Thermal correlation of the spin-½ transverse-field Ising ferromagnet on the Lieb lattice at T = 4

The infinite Lieb lattice has sites A, B and C in each cell (x,y). The bonds are A–B, A–B(−1,0), A–C, A–C(0,−1) and their translates, where a bare letter means cell 0. Each site has Pauli matrices X, Y, Z, and H is the sum of −XᵢXⱼ over bonds and −Zᵢ over sites. Bound ⟨X₁X₂⟩, where spin 1 is on A and spin 2 is on B, in any equilibrium state at temperature T = 4 that has all of H's symmetries.

Bounds are rounded outwards (lower ones down, upper ones up), unless marked "about". Gaps come from the printed numbers.

In equilibrium no local operator a can lower the free energy, which gives the energy–entropy balance ⟨a†[H,a]⟩/T ≥ ⟨a†a⟩ ln(⟨a†a⟩/⟨aa†⟩). The right side is convex, and so at least its tangent (1 + t)⟨a†a⟩ − c⟨aa†⟩ whenever c ≥ eᵗ.

Number the nearby sites 3 = B(−1,0), 4 = C, 5 = C(0,−1), 6 = A(1,0). Then [H, X₁] = −2iY₁ and [H, Z₁] = 2iY₁X₂ + 2iY₁X₃ + 2iY₁X₄ + 2iY₁X₅, and so on. Symmetry, with complex conjugation, reduces the averages needed below to m₁ = ⟨X₁X₂⟩, m₂ = ⟨Z₂⟩, m₃ = ⟨Z₁⟩, m₄ = ⟨X₁X₆⟩, m₅ = ⟨Y₁Y₂⟩ and m₆ = ⟨X₁Z₂X₆⟩. Each inequality is scaled to whole numbers.

For a lower bound:
a = Z₁ has ⟨a†a⟩ = 1, ⟨aa†⟩ = 1 and ⟨a†[H,a]⟩ = 8m₁, and with t = 0, c = 1 gives m₁ ≥ 0.
So m₁ ≥ 0.

For an upper bound:
a = Z₂ + iX₁Y₂ has ⟨a†a⟩ = 2 + 2m₁, ⟨aa†⟩ = 2 − 2m₁ and ⟨a†[H,a]⟩ = 4 + 8m₁ + 2m₂ + 2m₃ + 4m₄, and with t = 1, c = 11/4 gives 5 − 15m₁ + m₂ + m₃ + 2m₄ ≥ 0.
a = X₂ − iY₂ − X₁Z₂ has ⟨a†a⟩ = 3 + 2m₁ + 2m₂, ⟨aa†⟩ = 3 − 2m₁ − 2m₂ and ⟨a†[H,a]⟩ = 8 + 10m₁ + 6m₂ + 2m₃ + 4m₄ + 2m₅ + 2m₆, and with t = 1, c = 11/4 gives 17 − 28m₁ − 32m₂ + 2m₃ + 4m₄ + 2m₅ + 2m₆ ≥ 0.
Added with weights 29, 1, these make 162 − 463m₁ − 3m₂ + 31m₃ + 62m₄ + 2m₅ + 2m₆ ≥ 0. As no m exceeds 1 in size, m₁ ≤ 262/463, about 0.566.

Imposing this for every a on k connected sites, at 12 equally spaced t up to ±1.1, with stationarity and positive density matrices on k + 1 sites, is a semidefinite program. Gaps are relative to the last interval's midpoint, 0.248.
k | shapes of k sites | unknown averages | m₁ ≥ | m₁ ≤ | gap | time
1 | 2 | 5 | −0.001 | 0.992 | 400% | 0.09 s
2 | 1 | 29 | 0.105 | 0.459 | 143% | 0.1 s
3 | 3 | 125 | 0.173 | 0.322 | 60% | 2 s

At k = 3, the range is [−0.887, 0.887] without the balance inequalities, [0.171, 0.858] with only the negative t, [0.139, 0.323] with only the positive t, and [0.172, 0.330] with four t up to ±0.9. Leaving out stationarity gives [0.164, 0.331]. At other temperatures, with the t spaced to suit, it is [0.059, 0.065] at T = 16, [0.109, 0.139] at T = 8, [0.218, 0.658] at T = 2 and [0.233, 0.849] at T = 1.